Bounds on the magnetization curve of the spin-1/2 Heisenberg antiferromagnet on the J₁–J₂ Lieb lattice, J = (1, 1/3)

Spins 1/2 sit on the infinite J₁–J₂ Lieb lattice. Its 2D cell has three sites (A1, A2, B), and B(0,1) is B shifted by (0,1) cells. Each cell's eight bonds form two symmetry classes:
class 1, J₁ = 1: A1–B, A1–B(0,1), A2–B, A2–B(1,0) (first neighbours, making a connected net)
class 2, J₂ = 1/3: A1–A2, A1–A2(−1,0), A1–A2(0,1), A1–A2(−1,1) (second neighbours, making a connected net)
H = Σ J Sᵢ·Sⱼ − h Σ Sᶻᵢ counts each bond once, with ħ = 1. Bound the ground-state energy per site e at every h ≥ 0, and the field h* at which all spins become polarized.

Decimal bounds and ranges are rounded outwards (lower ends down, upper ends up), the cone's coefficient of sin²θ up and its highest h down. Gaps and the trial energy's size come from the rounded bounds.

Let c₁, c₂ be the mean of ⟨S·S⟩ over each class, and m that of ⟨Sᶻ⟩, which by site letter is m = (2/3)m(A) + (1/3)m(B). Then e = (4/3)c₁ + (4/9)c₂ − hm. A piece with total spin T has Tᶻ ≤ T, so any rising line under its levels, plotted against T, is an operator inequality in Tᶻ. Averaged over the piece's symmetry copies, it holds for these means in any state. S₁, S₂, … are a piece's spins as listed, and a sum of spins shares its letter with its quantum number.

The bond A1–B has levels −3/4, 1/4 at T = 0, 1, so c₁ ≥ max[−3/4, m(A) + m(B) − 3/4].
The bond A1–A2 likewise gives c₂ ≥ max[−3/4, 2m(A) − 3/4].
(a) On the triangle {A1, A2, B}, T = S₁+S₂+S₃ gives S₁·S₂ + S₁·S₃ + S₂·S₃ = (1/2)T(T+1) − 9/8. Its lowest level for each T is −3/4, 3/4 at T = 1/2, 3/2, and Tᶻ averages to 2m(A) + m(B). So
  2c₁ + c₂ ≥ max[−3/4, 3m(A) + (3/2)m(B) − 3/2].
(b) On the bow tie {B, A1, A2(−1,0), A2, A1(0,−1)}, K = S₂+S₃, L = S₄+S₅, M = K+L and T = S₁+M give 2S₁·M + S₄·S₅ + S₂·S₃ = T(T+1) − M(M+1) + (1/2)L(L+1) + (1/2)K(K+1) − 9/4. Its lowest level for each T is −5/2, −5/2, 5/2 at T = 1/2, 3/2, 5/2, and Tᶻ averages to 4m(A) + m(B). So
  8c₁ + 2c₂ ≥ max[−5/2, 20m(A) + 5m(B) − 10].

Minimizing e under these, with c₁ ≤ 1/4, c₂ ≤ 1/4, |m(A)| ≤ 1/2 and |m(B)| ≤ 1/2, gives a broken line:
h | optimal c₁, c₂ | optimal m(A), m(B) | e ≥
0 to 1 | −1/4, −1/4 | 0, 1/2 | −4/9 − (1/6)h
1 to 3 | −3/8, 1/4 | 7/24, 1/12 | −7/18 − (2/9)h
above 3 | 1/4, 1/4 | 1/2, 1/2 | 4/9 − (1/2)h
As e is concave in h, and its slope is at least −1/2, only the corners need proof, each by a positive combination of the inequalities:
  h = 0: e = (2/9)(2c₁ + c₂) + (2/9)(4c₁ + c₂) ≥ −1/6 − 5/18 = −4/9
  h = 1: e = (1/9)(4c₁ + 2c₂ − 6m(A) − 3m(B)) + (2/9)(4c₁ + c₂) ≥ −1/3 − 5/18 = −11/18
  h = 3: e = (2/9)(−c₂) + (1/3)(4c₁ + 2c₂ − 6m(A) − 3m(B)) ≥ −1/18 − 1 = −19/18

Trial states give upper bounds. In the cone state the spins have azimuth 0° at A1, 90° at A2, 225° at B in every cell, and one polar angle θ. So e ≤ −0.2357 sin²θ + (4/9) cos²θ − (1/2)h cos θ, which is least at cos θ ≈ 0.3676 h, up to 1.
State 1 has B down and the rest up: c₁ = −1/4, c₂ = 1/4 and m = 1/6, so e ≤ −2/9 − (1/6)h.
State 2 has all spins up: c₁ = 1/4, c₂ = 1/4 and m = 1/2, so e ≤ 4/9 − (1/2)h.

The pieces are added one at a time below. Gaps are relative to 0.235, the size of the trial energy at h = 0. The last column is what the inequalities allow once e is at most the trial energy, before that is rounded.
h | e ≥ from bonds | with (a) | with (b) | e ≤ | gap | m over its saturated value
0 | −1.334 | −0.556 | −0.445 | −0.235 (cone) | 89% | ≤ 0.55
0.5 | −1.334 | −0.639 | −0.528 | −0.305 (state 1) | 95% | ≤ 0.60
1 | −1.334 | −0.723 | −0.612 | −0.388 (state 1) | 95% | ≤ 0.67
1.5 | −1.334 | −0.806 | −0.723 | −0.472 (state 1) | 107% | 0.03 to 0.78
2 | −1.334 | −0.889 | −0.834 | −0.603 (cone) | 98% | 0.15 to 0.91
2.5 | −1.334 | −0.973 | −0.945 | −0.810 (cone) | 57% | 0.29 to 0.99

Above h = 3 the lower bound equals the polarized state's energy, so h* ≤ 3. The cone is lower than that state up to h = 2.720. Small tilts εu, with u = −1, −1, 2 on A1, A2, B, do better. As Σ(uᵢ − uⱼ)² is 36 and 0 by class, they change a cell's energy by ε²/2 times hΣSᵢuᵢ² − ΣJSᵢSⱼ(uᵢ − uⱼ)² = 3h − 9, which is negative for h < 3. So h* = 3 exactly.